LiBe⁶⁺ at a bond length of 0.3: finding a lower bound with a short, complete proof

An electron moves around two fixed nuclei on the z axis: A, of charge 4, at z = −0.15, and B, of charge 3, at z = 0.15. Its distances are a from A and b from B. E is the ground-state energy. In atomic units, without the constant Coulomb energy between A and B,
  H = −∇²/2 + V, with V = −4/a − 3/b.
A large variational calculation gives a computed E, which guides the searches but is not used in the proofs. The task is to prove a lower bound without a basis set, and to find an upper bound.

Use the prolate spheroidal coordinates λ = 10(a + b)/3 and μ = 10(a − b)/3, and let p = λ² − μ², so that λ ≥ 1, −1 ≤ μ ≤ 1 and V = 20μ/(3p) − 140λ/(3p). The lowest state is unique and has no nodes, so it is a function of λ and μ. With Δ = ∇²,
  |∇λ|² = 400(λ² − 1)/(9p), |∇μ|² = 400(1 − μ²)/(9p), ∇λ·∇μ = 0, Δλ = 800λ/(9p), Δμ = −800μ/(9p).

The local energy of φ = exp(−S) is
  W = Hφ/φ = V + ΔS/2 − |∇S|²/2.
For any state ψ of this form, integration by parts gives ⟨ψ|H − W|ψ⟩ = ∫|∇ψ − ψ∇φ/φ|²/2 ≥ 0, so E ≥ inf W (Barta's inequality). Here S must be finite inside the region. It may have cusps, but no kink across a surface, which would add a delta function to W. To be checked by hand, the proof must be short, so allow at most 15 terms in the numerator of W minus a constant, as one fraction in λ and μ. Limits are for ε → 0⁺. Proved bounds are rounded outwards, the window comes from the printed bounds, and its percentage is rounded up.

A beam search adds simple terms to S one at a time, within that limit, with constants sized from the variational calculation. At each step it keeps up to three forms of S, judged by their gap to the computed E and the length of the numerator, and in all it tries about 30. The steps below retrace the winning form, and show in hindsight that all but the last fall short of the final bound. Each new term is compared with others that are picked afterwards, from those that do clearly worse, or from the best few of those that are too long for the search.

Start with S = αλ + βμ, for which
  W = −200α²(λ² − 1)/(9p) − 200β²(1 − μ²)/(9p) + 20(20α − 21)λ/(9p) + 20(3 − 20β)μ/(9p).
A search over simple configurations finds a few that bound inf W from above.
  At λ = 1 + ε, μ = 1 (at B), εW tends to C₁ = 200α/9 − 200β/9 − 20, which must not be negative.
  At λ = 2, μ = −1 (on the axis, 0.15 from A), W is W₁ = −200α²/9 + 800α/27 + 400β/27 − 100/3.
So inf W ≤ W₁ + 2C₁/3 = −200α²/9 + 400α/9 − 140/3 = −220/9 − 200(α − 1)²/9. Whatever the coefficients, that is at most −24.4.

Some candidates for a term γf, with all the coefficients optimized (computed):
  f | terms in the numerator | best γ | inf W
  λμ | 7 | no gain (meaning under about 1% of what is left to gain)
  μ²/(0.5 + μ²) | 21 | −0.20 | −22.0
  μ⁶ | 11 | −0.041 | −21.0
  ln(2 − μ²) | 13 | 0.22 | −18.9
  μ⁴/λ² | 15 | −0.17 | −21.6
The winning form has f = ln(2 − μ²), for which Δf = (800(3μ² − 1)/(2 − μ²) + 1600(μ⁴ − μ²)/(2 − μ²)²)/(9p), so that S = αλ + βμ + γ ln(2 − μ²).
The optimum has α ≈ 0.862, β ≈ 0.176 and γ ≈ 0.219. To leave room to round the coefficients, aim for E ≥ −19.

Round the coefficients to fractions one at a time, optimizing the rest again. Repeat with larger denominators, and keep the shortest proof found. With S = 0.86λ + 0.175μ + 0.22 ln(2 − μ²),
  p(V + 19) = 19λ² − 140λ/3 + 20μ/3 − 19μ²
  pΔS/2 = 344λ/9 − 70μ/9 − 88(1 − μ²)/(9(2 − μ²)) + 176μ²/(9(2 − μ²)) − 176μ²(1 − μ²)/(9(2 − μ²)²)
  p|∇S|²/2 = 3698(λ² − 1)/225 + 200(1 − μ²)(7/40 − 11μ/(25(2 − μ²)))²/9
The variables separate, as p(W + 19) = F + G with
  F = 3698/225 − 76λ/9 + 577λ²/225
  G = −10μ/9 − 19μ² − 88(1 − μ²)/(9(2 − μ²)) + 176μ²/(9(2 − μ²)) − 176μ²(1 − μ²)/(9(2 − μ²)²) − 200(1 − μ²)(7/40 − 11μ/(25(2 − μ²)))²/9
Numerically, F is lowest near λ = 1.65, at 9.48, and G near μ = −0.69, at −9.26. As p > 0, it is enough to prove F ≥ 9.4 and G ≥ −9.4.
Clearing the denominators of F,
  N = 225(F − 9.4) = 1583 − 1900λ + 577λ²
Put λ = 1 + w, with w ≥ 0. Then
  N = 260 − 746w + 577w²
Rounding each coefficient down gives N ≥ 10Q, where
  Q = 26 − 75w + 57w²
    Its terms come closest to cancelling near w = 0.68, so try simple squares, including some that are small there, and choose among them by linear programming:
    = 19(2 − 3w)²/3 + 2/3 + w
Clearing the denominators of G,
  M = 1800(2 − μ²)²(9.4 + G) = 27580 + 4320μ − 114424μ² − 10480μ³ + 137739μ⁴ + 4160μ⁵ − 32975μ⁶
Put μ = 2v − 1, with 0 ≤ v ≤ 1. Then
  M = 19920 − 261156v + 828900v² + 1117312v³ − 6042976v⁴ + 6464320v⁵ − 2110400v⁶
    Its terms come closest to cancelling near v = 0.87, so try simple squares, including some that are small there, and choose among them by linear programming:
    = 470v(1 − v)(6 − 43v + 42v²)² + 117(1 − v²)(12 − 92v + 91v²)² + 634v(6 − 43v + 42v²)² + 3050(1 − 7v + 6v²)²(1 − v²) + v(1 − v)³(200 + 3940v + 202643v²) + 15(1 − v)⁵ + 7 + 11v + 26v² + 19v³ + 5v⁴ + 2v⁵
In the final forms, every term is a product of squares and of factors that are nonnegative in the allowed ranges, so W ≥ −19 everywhere, and E ≥ −19.

For an upper bound, try ψ = P exp(−S), with S = αλ and P a polynomial. With the parameters optimized (computed), a constant polynomial gives −17.41.
For one more term in it, 10 candidates are tried. The best, and a few of those that do clearly worse, would give:
  λμ²: −17.48
  μ: −17.55
  λ: −17.42
Keep μ.

Take S = 5λ/6 and P = 5 − μ. By the variational principle E ≤ ⟨WP² + |∇P|²/2⟩/⟨P²⟩, where ⟨X⟩ is the mean of X with weight exp(−2S). Here
  W = V + ΔS/2 − |∇S|²/2 = 10(125 − 78λ + 54μ − 125λ²)/(81p)
  P² = 25 − 10μ + μ²
  |∇P|²/2 = 200(1 − μ²)/(9p)
The volume element is proportional to λ² − μ², with μ from −1 to 1 and λ from 1 to ∞. Every integrand is then a polynomial times exp(−kλ), and the integrals Aₙ of λⁿ exp(−kλ) obey Aₙ = A₀ + nAₙ₋₁/k. This gives ⟨1/p⟩ = 75/194, ⟨λ/p⟩ = 60/97, ⟨μ/p⟩ = 0, ⟨λ²/p⟩ = 219/194, ⟨λμ/p⟩ = 0, ⟨μ²/p⟩ = 25/194, ⟨μ⟩ = 0, ⟨λ²μ/p⟩ = 0, ⟨λμ²/p⟩ = 20/97, ⟨μ³/p⟩ = 0, ⟨μ²⟩ = 29/97 and ⟨λ²μ²/p⟩ = 73/194.
With the exact means, ⟨P²⟩ = 2454/97 and ⟨WP² + |∇P|²/2⟩ ≈ −443.95, which proves E ≤ −17.54.

Together, −19 ≤ E ≤ −17.54, a window of 1.46. The continuum starts at 0, so the state is bound, and the window is at most 8.4% of its binding energy.